Ising model on the square lattice, with J₁, J₂ and Y

The infinite square lattice consists of the integer points (x, y), with metric R² = x² + y². Each site has a spin σ = ±1, and H = Σ J σᵢσⱼ + Σ Y σᵢσⱼσₖσₗ, counting each pair once, with couplings labelled by symmetry class. Y acts on every image of the parallelogram (−1,0), (0,0), (0,1), (1,1) (4 per site).

class | R² | example | pairs per site
1 | 1 | (0,0) to (1,0) | 2
2 | 2 | (0,0) to (1,1) | 2

Bound the ground-state energy per site, E₀, for (J₁, J₂, Y) = (−8, 3, 1), (5, 3, 1), (−3, 2, 1) and (5, 4, 1).

With spatial averages C = ⟨σᵢσⱼ⟩ and U = ⟨σᵢσⱼσₖσₗ⟩, the energy per site is E = 2J₁C₁ + 2J₂C₂ + 4YU. An inequality that holds in every state of a small cluster can be averaged over all the cluster's symmetry images. That makes it a linear constraint on these moments in any configuration, periodic or not. Below, a, b, c, … are the values on a cluster's sites, in order, and brackets give the classes of their pairs. Each step adds a constraint that the last optimum violates, and minimizes E again. The steps were picked from a wider search, with the final certificate known.

For (−8, 3, 1), E = −16C₁ + 6C₂ + 4U. Term by term, E ≥ −26 at the moments (C₁, C₂, U) = (1, −1, −1).
On the right triangle a (0,0), b (1,0), c (0,1) [ab, ac in class 1; bc in 2], ⟨(b+c−a)²⟩ = 3 − 4C₁ + 2C₂ ≥ 1, as the sum is odd, so L₁ = 1 − 2C₁ + C₂ ≥ 0. It was −2 at the last optimum; now linear programming gives E ≥ −14 at (1, 1, −1).
On the parallelogram a (−1,0), b (0,0), c (0,1), d (1,1), add these lines, whose means follow the arrows:
  −(ab + cd) → −2C₁
  abcd → U
Over 2⁴ states the least sum is −1, so L₂ = 1 − 2C₁ + U ≥ 0. It was −2; now E ≥ −10 at (0, −1, −1).
On the sites of L₂, add:
  ac + bd → 2C₂
  abcd → U
Over 2⁴ states the least sum is −1, so L₃ = 1 + 2C₂ + U ≥ 0. It was −2; now E ≥ −26/3 at (1/3, −1/3, −1/3).
On a (0,−1), b (−1,0), c (0,0), d (1,0), e (0,1), f (1,1), add:
  −(ac + bc + cd + ce + df + ef) → −6C₁
  2cf + ab + ad + be → 5C₂
  acdf + bcef → 2U
Over 2⁶ states the least sum is −3, so L₄ = 3 − 6C₁ + 5C₂ + 2U ≥ 0. It was −4/3; now E ≥ −8 at (1/2, 0, 0).
The certificate is E + 8 = (7/2)L₁ + 3L₂ + (1/2)L₄, in which no term is negative. From above, a search of periodic cells suggests σ = −1 only where y ≡ 0, 1 mod 4 (4-site cell). Per cell 2 of 8 and 4 of 8 pairs are antiparallel, which matches the optimum, so E₀ = −8.
Relative to the ordering energy (a uniformly random configuration’s energy minus this one’s), 8, the gap went 225%, 75%, 25%, 8.3%, 0, and dropping one constraint reopens it to 35% (L₁), 75% (L₂) or 8.3% (L₄). For general couplings the multipliers are (−5J₁ − 2J₂ − 20Y)/4 on L₁, (4Y − J₁ − 2J₂)/2 on L₂ and (J₁ + 2J₂ + 4Y)/4 on L₄. Varying J₂ alone, the proof holds for 2 ≤ J₂ ≤ 6. Below 2 the structure is beaten by σ = +1 everywhere, with moments (1, 1, 1). Above 6 it is beaten by σ = −1 only where y ≡ 0 mod 2 (2-site cell), with moments (0, −1, 1).

For (5, 3, 1), E = 10C₁ + 6C₂ + 4U. With L₁ to L₄, E ≥ −14 at (−1, 0, −1).
On the sites of L₁, (a+b+c)² ≥ 1 gives L₅ = 1 + 2C₁ + C₂ ≥ 0. It was −1; now E ≥ −9 at (−1/2, 0, −1).
On the sites of L₂, add:
  ab + cd → 2C₁
  abcd → U
Over 2⁴ states the least sum is −1, so L₆ = 1 + 2C₁ + U ≥ 0. It was −1; now E ≥ −20/3 at (−1/3, −1/3, −1/3).
On the sites of L₄, add:
  ac + bc + cd + ce + df + ef → 6C₁
  2cf + ab + ad + be → 5C₂
  acdf + bcef → 2U
Over 2⁶ states the least sum is −3, so L₇ = 3 + 6C₁ + 5C₂ + 2U ≥ 0. It was −4/3; now E ≥ −36/7 at (−1/7, −1/7, −5/7).
On a (0,0), b (1,0), c (2,0), d (0,1), e (1,1), f (2,1), g (1,2), add:
  4eg + 2(ab + ad + bc + cf + de + ef) → 16C₁
  2(ae + ce + dg + fg) → 8C₂
  2ac − 2bg → 0, in a further class 3, with R² = 4
  3(adeg + cefg) + abef + bcde → 8U
Over 2⁷ states the least sum is −8, so L₈ = 1 + 2C₁ + C₂ + U ≥ 0. It was −1/7; now E ≥ −5 at (−1/2, 0, 0).
The certificate is E + 5 = L₆ + L₇ + L₈. Take σ = −1 only where 2x + y ≡ 0, 1 mod 4 (4-site cell). Per cell 6 of 8 and 4 of 8 pairs are antiparallel, which matches the optimum, so E₀ = −5.
Relative to the ordering energy, 5, the gap went 180%, 80%, 33%, 2.9%, 0, and dropping one constraint reopens it to 10% (L₇) or 2.9% (L₈). Dropping just L₆ costs nothing. As C₂ = −L₆ + L₈, any configuration within ε of E₀ has −ε ≤ C₂ ≤ ε.

For (−3, 2, 1), E = −6C₁ + 4C₂ + 4U. With L₁ to L₈, E ≥ −30/7 at (1/7, −1/7, −5/7).
On the sites of L₈, add:
  −2(ab + ad + bc + cf + de + ef) − 4eg → −16C₁
  2(ae + ce + dg + fg) → 8C₂
  2ac − 2bg → 0, in class 3
  3(adeg + cefg) + abef + bcde → 8U
Over 2⁷ states the least sum is −8, so L₉ = 1 − 2C₁ + C₂ + U ≥ 0. It was −1/7; now E ≥ −4 at (0, 0, −1).
The certificate is E + 4 = L₂ + L₃ + 2L₉. Take σ = −1 only at (0,0), with periods (2,0), (0,2) (4-site 2×2 cell). Per cell 4 of 8 and 4 of 8 pairs are antiparallel, which matches the optimum, so E₀ = −4.
Relative to the ordering energy, 4, the gap went 7.1%, 0, and dropping one constraint reopens it to 7.1% (L₉). Dropping just L₂ or L₃ costs nothing. The simpler choice of σ = −1 only where y ≡ 0 mod 2 (2-site cell) has moments (0, −1, 1), so the certificate's nonzero terms are L₂ = 2 and L₉ = 1, and it lies 2 + 2·1 = 4 above the lower bound.

For (5, 4, 1), E = 10C₁ + 8C₂ + 4U. With L₁ to L₉, E ≥ −21/4 at (−1/8, −1/4, −1/2).
On a (0,0), b (1,0), c (2,0), d (−1,1), e (0,1), f (1,1), g (2,1), k (0,2), l (1,2), add:
  2de + ab + ae + bc + bf + cg + ef + ek + fg + fl + kl → 12C₁
  2(be + cf) + ad + dk + el + fk + gl → 9C₂
  abde + bcef + befk + cfgl + dekl → 5U
Over 2⁹ states the least sum is −6, so L₁₀ = 6 + 12C₁ + 9C₂ + 5U ≥ 0. It was −1/4; now E ≥ −46/9 at (−1/9, −1/3, −1/3).
The certificate is E + 46/9 = (1/9)L₃ + (5/9)L₇ + (5/9)L₁₀. Take σ = −1 only at (0,−1), (−1,0), (0,0), (1,1), (2,1), (−1,2), (1,2), (1,3), (0,4), with periods (3,3), (3,−3) (18-site 3√2×3√2 cell). Per cell 20 of 36 and 24 of 36 pairs are antiparallel, which matches the optimum, so E₀ = −46/9.
Relative to the ordering energy, 46/9, the gap went 2.7%, 0, and dropping one constraint reopens it to 0.62% (L₃), 6.2% (L₇) or 2.7% (L₁₀). For general couplings the multipliers are (6J₂ + 12Y − 7J₁)/9 on L₃, (J₁ + 12J₂ − 48Y)/9 on L₇ and (J₁ − 6J₂ + 24Y)/9 on L₁₀. Varying J₂ alone, the proof holds for 23/6 ≤ J₂ ≤ 29/6. Below 23/6 the structure is beaten by σ = −1 only where 2x + y ≡ 0, 1 mod 4 (4-site cell), with moments (−1/2, 0, 0). Above 29/6 it is beaten by σ = −1 only where y ≡ 0 mod 2 (2-site cell), with moments (0, −1, 1).

The searches whose results were kept took 0.3 s, with candidate clusters and inequalities already listed.